Sturmian bounds for H₅⁴⁺ as an uneven chain

Nuclei 1–5, each of charge 1, are fixed on the z axis at 0, 2, 5, 7 and 11. An electron in ℝ³, at distances r₁, …, r₅ from them, has H = −½Δ − 1/r₁ − … − 1/r₅ in atomic units. We enclose its ground energy E.

Bounds are rounded outwards (lower ones down, upper ones up), and the ratios Mv/v up for E's lower bound and down for its upper one. Gaps and percentages of −E come from the printed bounds.

The point group is C∞v, and no two sites are equivalent. The table gives the distances Rᵢⱼ, the potential of the other charges Zⱼ, and ⟨H⟩ (rounded up) in each nucleus's own 1s orbital. Distances, overlaps and matrices are shown rounded, but used unrounded.
site | to 1 | to 2 | to 3 | to 4 | to 5 | Σ Zⱼ/Rᵢⱼ | 1s energy
1 | 0 | 2 | 5 | 7 | 11 | 0.934 | −1.40
2 | 2 | 0 | 3 | 5 | 9 | 1.14 | −1.61
3 | 5 | 3 | 0 | 2 | 6 | 1.20 | −1.66
4 | 7 | 5 | 2 | 0 | 4 | 1.09 | −1.56
5 | 11 | 9 | 6 | 4 | 0 | 0.619 | −1.11
Site 3 gives E ≤ −1.66, and merging all 5 units of charge gives E ≥ −12.5.

In the inner product of −½Δ + k²/2, k/rᵢ = Σₙ Pᵢₙ/n, where Pᵢₙ projects on the n² Sturmians of shell n about site i (hydrogen orbitals, all with exponent k). So H ≥ −k²/2 exactly when K = Σ ZᵢPᵢₙ/n is at most k (Birman–Schwinger). Past shell N, replacing 1/n by 1/(N+1) raises K and gives a lower bound on E, while replacing it by 0 gives an upper bound. As Σₙ Pᵢₙ = 1, either leaves a finite matrix.

For N = 1, K ≤ 2.5 + ½Σ ZᵢPᵢ₁, and that sum's nonzero eigenvalues are those of Mᵢⱼ = S(Rᵢⱼ)Zⱼ, with the overlap S(R) = (1+kR)e^(−kR). For a positive v, the top one lies between the least and greatest (Mv)ᵢ/vᵢ (Collatz–Wielandt). At k = 3.05, S(2) = 0.016, S(3) = 0.0011 and the rest are under 0.0005. Here are M and a v:
M | 1 | 2 | 3 | 4 | 5 | v | Mv/v
1 | 1 | 0.016 | <0.001 | <0.001 | <0.001 | 1 | 1.016
2 | 0.016 | 1 | 0.001 | <0.001 | <0.001 | 1 | 1.018
3 | <0.001 | 0.001 | 1 | 0.016 | <0.001 | 1 | 1.018
4 | <0.001 | <0.001 | 0.016 | 1 | <0.001 | 1 | 1.016
5 | <0.001 | <0.001 | <0.001 | <0.001 | 1 | 1 | 1.001
So K ≤ 2.5 + 1.018/2 ≤ 3.05, and E ≥ −4.65125.
For the upper bound, K ≥ Σ ZᵢPᵢ₁. At k = 1.3, S(2) = 0.267, S(3) = 0.099, S(4) = 0.034, S(5) = 0.011, S(6) = 0.0036, S(7) = 0.0011 and the rest are under 0.0005. Here are M and a v:
M | 1 | 2 | 3 | 4 | 5 | v | Mv/v
1 | 1 | 0.267 | 0.011 | 0.001 | <0.001 | 3 | 1.372
2 | 0.267 | 1 | 0.099 | 0.011 | <0.001 | 4 | 1.308
3 | 0.011 | 0.099 | 1 | 0.267 | 0.004 | 4 | 1.308
4 | 0.001 | 0.011 | 0.267 | 1 | 0.034 | 3 | 1.372
5 | <0.001 | <0.001 | 0.004 | 0.034 | 1 | 0 | –
So K reaches 1.308 ≥ 1.3, and E ≤ −0.845.

More shells, with k tuned, give these bounds in interval arithmetic. Only functions invariant under C∞v are needed, as the ground state is positive.
N | functions | tail 5/(N+1) | lower | upper | gap/(−E) | time
1 | 5 | 5/2 | −4.53 | −0.87 | 208% | 30 ms
2 | 15 | 5/3 | −2.83 | −1.08 | 100% | 20 ms
3 | 30 | 5/4 | −2.25 | −1.28 | 55% | 20 ms
4 | 50 | 1 | −2.01 | −1.42 | 34% | 30 ms
6 | 105 | 5/7 | −1.83 | −1.60 | 13% | 30 ms
8 | 180 | 5/9 | −1.785 | −1.706 | 4.5% | 50 ms
12 | 390 | 5/13 | −1.767 | −1.746 | 1.2% | 0.1 s
16 | 680 | 5/17 | −1.7626 | −1.7538 | 0.50% | 0.3 s
20 | 1050 | 5/21 | −1.7612 | −1.7564 | 0.27% | 0.9 s
From N = 12 to 20 the gap falls like N^−2.9. The upper bound passes site 3's −1.66 by N = 8. An uncertified Ritz calculation in 215 Gaussians gives −1.7594.

A cut only misprices the weight beyond it. Here, uncertified, are the N = 20 trial state's weights ⟨Pᵢₙ⟩ in percent, the Gaussians' ⟨1/rᵢ⟩ = −∂E/∂Zᵢ, and the same derivative of the N = 2 lower bound.
site | n=1 | 2 | 3 | 4 | 5 | 6 | 7 | 8 | 9 | n>9 | ⟨1/rᵢ⟩ | at N=2
1 | 2.2 | 3.8 | 6.6 | 8.4 | 10.8 | 16.9 | 18.9 | 12.1 | 6.4 | 13.9 | 0.241 | 1.10
2 | 11.6 | 8.2 | 13.8 | 21.8 | 21.3 | 10.1 | 5.0 | 2.3 | 1.4 | 4.5 | 0.413 | 1.15
3 | 50.9 | 24.2 | 12.5 | 5.0 | 4.3 | 0.5 | 1.1 | 0.3 | 0.2 | 1.0 | 0.863 | 1.15
4 | 26.6 | 24.3 | 22.0 | 11.5 | 4.4 | 2.9 | 3.1 | 1.6 | 1.0 | 2.6 | 0.634 | 1.10
5 | <0.1 | 0.1 | 0.9 | 4.4 | 12.6 | 20.2 | 19.5 | 13.4 | 8.1 | 20.8 | 0.176 | 0.732
So ⟨−½Δ⟩ ≈ −1.759 + 0.241 + 0.413 + 0.863 + 0.634 + 0.176 ≈ 0.57. Cutting only some sites from 16 shells to 2 drops the lower bound from −1.763 to −2.042 for {5} (16% of −E), −2.021 for {1} (15%), −1.934 for {4} (9.7%), −1.929 for {2} (9.5%) and −1.839 for {3} (4.3%).

Taking one nucleus away, with the others fixed, releases its repulsion less the rise in E:
removed | N | new E | repulsion lost | net energy released
1 | 16 | [−1.5717, −1.5661] | [0.9337, 0.9338] | [0.738, 0.750]
2 | 16 | [−1.4795, −1.4719] | [1.1444, 1.1445] | [0.855, 0.868]
3 | 16 | [−1.382, −1.365] | 1.2 | [0.803, 0.826]
4 | 16 | [−1.488, −1.475] | [1.0928, 1.0929] | [0.806, 0.825]
5 | 16 | [−1.6011, −1.5963] | [0.6186, 0.6187] | [0.4537, 0.4634]
Losing nucleus 2 provably releases most among these.